Which of P, Q, G, T1 and T2 are needed: 10 electrons in 8 orbitals of nitromethane with its N–O4 bond stretched to 1.55 Å

Nitromethane (CH₃NO₂, SMILES C[N+](=O)[O-], with its heavy atoms numbered from the left), with its N–O4 bond stretched from 1.21 to 1.55 Å. Bond lengths in Å: C–N 1.47; N–O3 1.20. We keep 10 electrons in 8 atom-centred combinations of RHF/cc-pVDZ orbitals, and freeze the other 22. They are 1 = sp(N→O3), 2 = sp(O3→N), 3 = sp(C→N), 4 = sp(N→C), 5 = p(N), 6 = p(O3), 7 = p′(O3), 8 = p(O4).

H = Σ h_pq E_pq + ½ Σ (pq|rs)(E_pq E_rs − δ_qr E_ps), where E_pq = a_p†a_q + b_p†b_q, and a and b annihilate up and down electrons. Our bounds are for this finite model, defined by these rounded integrals, with h_pq = h_qp, (pq|rs) = (qp|rs) = (rs|pq) and all others zero. Repulsion integrals under 5 were replaced by their mean field. All energies are in millihartree.
h11 = −5316, h22 = −5646, h33 = −3227, h44 = −4922, h55 = −4719, h66 = −4870, h77 = −4877, h88 = −3183, h12 = −766, h13 = −100, h14 = −171, h15 = −1, h17 = −11, h18 = −2, h23 = −48, h24 = −8, h26 = 1, h27 = −11, h28 = 1, h34 = −462, h35 = 3, h38 = −1, h45 = −2, h46 = 1, h47 = −147, h48 = 2, h56 = −131, h58 = 1, h67 = −1, h68 = 10
(11|11) = 981, (11|22) = 632, (11|33) = 380, (11|44) = 761, (11|55) = 747, (11|66) = 482, (11|77) = 481, (11|88) = 302, (22|22) = 1091, (22|33) = 280, (22|44) = 449, (22|55) = 466, (22|66) = 811, (22|77) = 804, (22|88) = 233, (33|33) = 757, (33|44) = 513, (33|55) = 393, (33|66) = 253, (33|77) = 256, (33|88) = 223, (44|44) = 959, (44|55) = 726, (44|66) = 369, (44|77) = 373, (44|88) = 304, (55|55) = 752, (55|66) = 390, (55|77) = 382, (55|88) = 315, (66|66) = 804, (66|77) = 718, (66|88) = 211, (77|77) = 790, (77|88) = 220, (88|88) = 770
(12|12) = 21, (13|13) = 5, (14|14) = 69, (15|15) = 80, (16|16) = 5, (17|17) = 7, (24|24) = 6, (26|26) = 81, (27|27) = 80, (34|34) = 16, (45|45) = 72, (47|47) = 5, (56|56) = 6, (67|67) = 40
(11|12) = 41, (11|13) = 22, (11|14) = 17, (11|34) = −13, (11|47) = 11, (11|58) = −20, (22|12) = 30, (22|13) = 15, (22|14) = 22, (22|23) = −8, (22|24) = −36, (22|27) = 5, (22|37) = 5, (22|47) = 19, (22|58) = −10, (33|13) = −24, (33|14) = 10, (33|17) = 12, (33|24) = 12, (33|27) = 11, (33|34) = 23, (33|47) = −9, (33|56) = −6, (33|58) = −5, (44|14) = 20, (44|17) = 16, (44|24) = 22, (44|27) = 9, (44|34) = 17, (44|47) = −18, (44|56) = −14, (44|58) = −18, (55|12) = 11, (55|13) = 13, (55|24) = 11, (55|56) = −9, (55|58) = −14, (66|13) = 11, (66|14) = 18, (66|24) = −26, (66|37) = 6, (66|47) = 10, (66|56) = −6, (66|58) = −7, (77|13) = 11, (77|14) = 18, (77|24) = −25, (77|37) = 7, (77|47) = 11, (77|56) = −6, (77|58) = −6, (88|13) = 7, (88|14) = −22, (88|17) = −9, (88|24) = 8, (88|27) = −10, (88|37) = −6, (88|47) = −7, (88|58) = −5, (88|68) = 5
(12|14) = 7, (12|47) = 6, (12|56) = 7, (13|14) = −6, (14|17) = 11, (14|24) = −5, (14|27) = 17, (14|47) = 5, (15|16) = 11, (15|18) = −6, (15|25) = 5, (15|26) = 22, (15|45) = 33, (16|26) = 6, (16|45) = 5, (17|27) = 7, (24|27) = 7, (25|26) = 8, (26|45) = 7, (45|48) = −5

We want the energy E of the lowest singlet to within 2. In which order should the standard conditions be added, and which make others redundant? The variational 2-RDM (two-electron reduced density matrix) lower bound, or bootstrap, is a semidefinite program. Its unknowns are the one- and two-body moments (expectation values), and it minimizes ⟨H⟩ under conditions that the true state meets. The moments that it finds, the minimizer, need not be those of any state. They can be taken real, and averaged over spin rotations. They obey the sum rules ⟨N⟩ = 10, ⟨E_pq N⟩ = 10⟨E_pq⟩ and ⟨S²⟩ = 0, with ⟨b_p†a_q S₊⟩ = 0 since S₊ = Σ a_p†b_p annihilates a singlet. The usual conditions are ⟨O†O⟩ ≥ 0 for every O that removes two electrons (the P condition), adds two (Q) or moves one (G), and each splits into a singlet and a triplet block by the spin of O. We start with Q alone. We leave aside doublet T2, which is by far the largest block. At each step we try several further conditions, and keep the cheapest that meets the target, or else the cheapest that gains at least three quarters as much as the best.

For orbital 1, say, α1 = a1†a1, β1 = b1†b1, α1′ = 1 − α1, n1 = E11, m1 = 2 − n1, q1 = n1 − 1, S1 is its spin, and z1 and s1 project on zero and single occupation. A configuration lists the number of electrons in each orbital. The upper bound comes from a trial state, here the lowest singlet eigenvector, at −28141.374. Its main configurations, with their weights rounded down, are 11111122 17.6%, 11021122 10.1%, 02111122 8.1%, 11110222 5.6%, 20111122 5.4%, 02021122 5.3%. Numbers are computed in floating point unless they are called proved. Proved bounds are rounded outwards. Unproved energies and gains can be off by 1 in their last digit, as we round them so that they add up. Working uses the printed numbers, an expectation value given without working uses the unrounded moments, and a 0 may be a small number rounded.

Step 1. Q alone gives −30412.777, which leaves a gap of 2271.403. We show a few of the moments, rounded, in units of 10⁻³. We mostly pick ones that differ a lot from the trial state's, or that a test below depends on.
moment | meaning | trial state | minimizer
q2 | excess electrons in sp(O3→N) | 68 | −878
s3 | sp(C→N) singly occupied | 563 | 2110
S1·S3 | spin correlation of sp(N→O3) and sp(C→N) | −6 | −675
S2·S3 | spin correlation of sp(O3→N) and sp(C→N) | 5 | −909
E21 | an electron from sp(N→O3) to sp(O3→N) | 977 | 1421
E43 | an electron from sp(C→N) to sp(N→C) | 940 | 1328
E21n2 | an electron from sp(N→O3) to sp(O3→N), times electrons in sp(O3→N) | 526 | 1421
Against the trial state, the minimizer changes the terms of H that move no electrons by −1830.51. Among the others, it saves most on moving an electron from sp(N→O3) to sp(O3→N) (−526.36), then an electron from sp(C→N) to sp(N→C) (−273.40).

To find the numbered tests, we scan thousands of simple inequalities at the minimizer, and pick a few that it breaks, favouring short ones with a large estimated gain.

(1) This tests the amplitude for moving an electron from sp(N→O3) to sp(O3→N) with the P operators u = a1b2 and v = a2b2.
⟨u†u⟩ = ⟨α1β2⟩ = ⟨¼ + ¼ q1 + ¼ q2 + ¼ q1q2 − ⅓ S1·S2⟩ = 250 + ¼(−117) + ¼(−878) + ¼(−1995) − ⅓(0) = −497.5, which is already impossible
⟨v†v⟩ = ⟨α2β2⟩ = ⟨½ + ½ q2 − ½ s2⟩ = 500 + ½(−878) − ½(1878) = −878, which is already impossible
⟨u†v⟩ = ⟨a2†a1β2⟩ = ⟨½ E21n2⟩ = ½(1421) = 710.5
For O = u − v, ⟨O†O⟩ = −497.5 + (−878) − 2(710.5) = −2796.5, which is impossible. The trial state gives 8.3.

Erdahl's T1 condition is ⟨O†O + OO†⟩ ≥ 0 for any sum O of products of three annihilators. The three-body terms cancel. T2 is like T1, but for products of a creator followed by two annihilators. Doublet or quartet limits O to that spin.
A condition's cost is its number of Lagrange multipliers: one for an equation or inequality, and r(r + 1)/2 for each spin block with r rows, which makes 6304 for P, Q and G. Its least eigenvalue is that of its matrix at the current minimizer, in the moments' units, with a row for each distinct product of operators. Its gain is the rise in the bound when we add it and solve again.
condition | cost | least eigenvalue | gain
singlet P | 666 | −1973 | 1760.715
triplet P | 406 | −500 | 1419.901
singlet G | 2080 | −5944 | 2249.703
triplet G | 2080 | −2972 | 1953.227
doublet T1 | 14196 | −1986 | 2193.278
quartet T1 | 1596 | −500 | 1469.162
quartet T2 | 25200 | −2972 | 2183.754
We keep singlet P, and the gap falls to 510.688.

Step 2.
moment | meaning | trial state | minimizer
q2m7 | excess electrons in sp(O3→N) times holes in p′(O3) | 7 | 306
q2q6 | excess electrons in sp(O3→N) times excess electrons in p(O3) | −54 | −669
q4q6 | excess electrons in sp(N→C) times excess electrons in p(O3) | 62 | 922
q5m7 | excess electrons in p(N) times holes in p′(O3) | −7 | −771
E41 | an electron from sp(N→O3) to sp(N→C) | 27 | 54

(2) X = m7 − q1 − 2 q2 − q6 takes integer values, so X² ≥ X.
⟨X⟩ = ⟨m7 − q1 − 2 q2 − q6⟩ = 337 − (−11) − 2(5) − 205 = 133
⟨X²⟩ = ⟨6 + m7 − s1 − 4 s2 − s6 + 2 z7 + 4 q1q2 + 2 q1q6 − 2 q1m7 + 4 q2q6 − 4 q2m7 − 2 q6m7⟩ = 6000 + 337 − 675 − 4(678) − 754 + 2(2) + 4(−351) + 2(26) − 2(120) + 4(−669) − 4(306) − 2(304) = −3900
⟨½X(X − 1)⟩ = ½(−3900) − ½(133) = −2016.5, which is impossible. The trial state gives 456.

(3) This tests the amplitude for moving an electron from sp(N→O3) to sp(O3→N) with the T1 operators u = a2a6a7 and v = a1a6a7, writing (u,v) for ⟨u†v + vu†⟩.
(u,u) = ⟨α2α6α7 + α2′α6′α7′⟩ = ⟨¼ + ¼ q2 + ¼ q6 + ¼ q2q6 − ¼ q2m7 − ¼ q6m7 + ⅓ S2·S6 + ⅓ S2·S7 + ⅓ S6·S7⟩ = 250 + ¼(5) + ¼(205) + ¼(−669) − ¼(306) − ¼(304) + ⅓(−56) + ⅓(−16) + ⅓(3) ≈ −40, which is already impossible
(v,v) = ⟨α1α6α7 + α1′α6′α7′⟩ = ⟨¼ + ¼ q1 + ¼ q6 + ¼ q1q6 − ¼ q1m7 − ¼ q6m7 + ⅓ S1·S6 + ⅓ S1·S7 + ⅓ S6·S7⟩ = 250 + ¼(−11) + ¼(205) + ¼(26) − ¼(120) − ¼(304) + ⅓(−126) + ⅓(−71) + ⅓(3) ≈ 134
(u,v) = ⟨a2†a1α6 − a2†a1α7′⟩ = ⟨⅙ E21 + ⅙ E21q6 − ⅙ E21m7 − ⅙ E61E26 − ⅙ E27E71⟩ = ⅙(909) + ⅙(612) − ⅙(80) − ⅙(−949) − ⅙(−28) = 403
For O = 3u − 2v, (O,O) = 9(−40) + 4(134) − 12(403) = −4660, which is impossible. The trial state gives 468.

condition | cost | least eigenvalue | gain
triplet P | 406 | −317 | 174.981
singlet G | 2080 | −1068 | 493.250
triplet G | 2080 | −246 | 199.784
doublet T1 | 14196 | −528 | 433.652
quartet T1 | 1596 | −395 | 300.248
quartet T2 | 25200 | −595 | 439.230
We keep singlet G, and the gap falls to 17.438.

Step 3.
moment | meaning | trial state | minimizer
S1·S4 | spin correlation of sp(N→O3) and sp(N→C) | 6 | 22
S3·S4 | spin correlation of sp(C→N) and sp(N→C) | −402 | −431
S3·S5 | spin correlation of sp(C→N) and p(N) | −18 | −39
S4·S5 | spin correlation of sp(N→C) and p(N) | 17 | 40
E27² | a pair from p′(O3) to sp(O3→N) | −16 | −33

(4) This tests the amplitude for moving an electron from p′(O3) to sp(N→C) with the T1 operators u = b1a3a4, v = b1a3a7 and w = a2a4b4.
(u,u) = ⟨β1α3α4 + β1′α3′α4′⟩ = ⟨¼ + ¼ q1q3 + ¼ q1q4 + ¼ q3q4 − ⅓ S1·S3 − ⅓ S1·S4 + ⅓ S3·S4⟩ = 3
(v,v) = ⟨β1α3α7 + β1′α3′α7′⟩ = ⟨¼ + ¼ q1 + ¼ q3 + ¼ q1q3 − ¼ q1m7 − ¼ q3m7 − ⅓ S1·S3 − ⅓ S1·S7 + ⅓ S3·S7⟩ = 191
(w,w) = ⟨α2α4β4 + α2′α4′β4′⟩ = ⟨½ − ½ s4 + ½ q2q4⟩ = 227
(u,v) = ⟨−a4†a7 + a4†a7β1 + a4†a7α3⟩ = ⟨⅓ E47q1 + ⅙ E47q3 + ⅙ E17E41 − ⅙ E37E43⟩ = 35
(u,w) = ⟨a2†b4†b1a3⟩ = ⟨⅙ E21E43 + ⅓ E41E23⟩ = 14
(v,w) = 0
For O = 16u − 3v − w, (O,O) = 256(3) + 9(191) + 227 − 96(35) − 32(14) + 6(0) = −1094, which is impossible. The trial state gives 489.

(5) This tests the amplitude for moving an electron from p′(O3) to sp(C→N) with the T2 operators u = b4†a3a4, v = b4†a4a7 and w = b6†a4a5.
(u,u) = ⟨α3α4β4′ + α3′α4′β4⟩ = ⟨½ s4 + ⅔ S3·S4⟩ = 0
(v,v) = ⟨α4β4′α7 + α4′β4α7′⟩ = ⟨½ s4 + ⅔ S4·S7⟩ = 283
(w,w) = ⟨α4α5β6′ + α4′α5′β6⟩ = ⟨¼ + ¼ q4q5 − ¼ q4q6 − ¼ q5q6 + ⅓ S4·S5 + ⅓ S4·S6 + ⅓ S5·S6⟩ = 150
(u,v) = ⟨−a3†a7α4 + a3†a7β4⟩ = ⟨⅙ E37 + ⅙ E37q4 + ⅓ E47E34⟩ = 34
(u,w) = ⟨a3†b6†b4a5⟩ = ⟨⅙ E34E65 + ⅓ E64E35⟩ = −23
(v,w) = ⟨−a5†b4†b6a7⟩ = ⟨−⅓ E46E57 − ⅙ E56E47⟩ = 2
For O = 8u − v + w, (O,O) = 64(0) + 283 + 150 − 16(34) + 16(−23) − 2(2) = −483, which is impossible. The trial state gives 145.

condition | cost | least eigenvalue | gain
triplet P | 406 | −2.9 | 1.024
triplet G | 2080 | −24 | 8.764
doublet T1 | 14196 | −15 | 11.648
quartet T1 | 1596 | −4.0 | 2.924
quartet T2 | 25200 | −24 | 14.274
The last addition has cut the gain of triplet P from 174.981 to 1.024. We keep doublet T1, and the gap falls to 5.790.

Step 4. The unit is now 10⁻⁴.
moment | meaning | trial state | minimizer
S1·S2 | spin correlation of sp(N→O3) and sp(O3→N) | −4134 | −4184
S2·S5 | spin correlation of sp(O3→N) and p(N) | −199 | −248
S3·S5 | spin correlation of sp(C→N) and p(N) | −176 | −309
S4·S6 | spin correlation of sp(N→C) and p(O3) | −173 | −291
E27² | a pair from p′(O3) to sp(O3→N) | −156 | −322
Against the trial state, the minimizer changes the terms of H that move no electrons by −9.16. Among the others, it saves most on moving a pair from p′(O3) to sp(O3→N) (−1.33), then an electron from p(O4) to p(N) (−0.84), then an electron from p′(O3) to sp(N→C) (−0.78).

(6) This tests the amplitude for moving two electrons from sp(N→O3) and p(N) to sp(N→C) and p(O3) with the T2 operators u = b2†a2a5, v = b1†a1a5 and w = b1†a4a6.
(u,u) = ⟨α2β2′α5 + α2′β2α5′⟩ = ⟨½ s2 + ⅔ S2·S5⟩ = ½(5594) + ⅔(−248) ≈ 2632
(v,v) = ⟨α1β1′α5 + α1′β1α5′⟩ = ⟨½ s1 + ⅔ S1·S5⟩ = ½(5594) + ⅔(228) = 2949
(w,w) = ⟨β1′α4α6 + β1α4′α6′⟩ = ⟨¼ − ¼ q1q4 − ¼ q1q6 + ¼ q4q6 + ⅓ S1·S4 + ⅓ S1·S6 + ⅓ S4·S6⟩ = 2500 − ¼(−376) − ¼(517) + ¼(656) + ⅓(113) + ⅓(−258) + ⅓(−291) ≈ 2483
(u,v) = ⟨−a1†b2†b1a2⟩ = ⟨⅔ S1·S2⟩ = ⅔(−4184) ≈ −2789
(u,w) = 0
(v,w) = ⟨a4†a6†a5a1⟩ = ⟨⅙ E41E65 − ⅙ E61E45⟩ = ⅙(404) − ⅙(−259) = 110.5
For O = 20u + 19v − w, (O,O) = 400(2632) + 361(2949) + 2483 + 760(−2789) − 40(0) − 38(110.5) = −3967, which is impossible. The trial state gives 4643.

condition | cost | least eigenvalue | gain
triplet P | 406 | 15 | 0.000
triplet G | 2080 | −47 | 1.473
quartet T1 | 1596 | −5.9 | 0.056
quartet T2 | 25200 | −43 | 3.141
We keep quartet T2, and the gap falls to 2.649.

In one more step we solve with 3 conditions, but the one that we would keep narrows the gap by only 2%. We stop without it.

The bound falls short of the target.

T2′ extends T2 by letting each of its two squares add its own single annihilators, on any of the same orbitals, to O.
We are left with singlet Q, triplet Q, singlet P, singlet G, doublet T1 and quartet T2, which cost 43214 and leave 2.649. For comparison, P, Q and G leave 8.674, and all nine blocks leave 2.555. Adding all of T2′ to those, at a cost of 164856, would leave 0.304.

For the conditions that we kept, the Lagrange multipliers write H as a constant plus terms with nonnegative expectation values (a sum-of-squares certificate, too long to print). Rounding them and the trial state, checking in exact arithmetic and rounding the result outwards proves −28144.024 ≤ E ≤ −28141.374.
Evaluating the certificate in the trial state shows where the remaining gap is, rounded so as to add up: 0.212 in singlet Q, 0.041 in triplet Q, 0.062 in singlet P, 1.018 in singlet G, 0.369 in doublet T1 and 0.947 in quartet T2.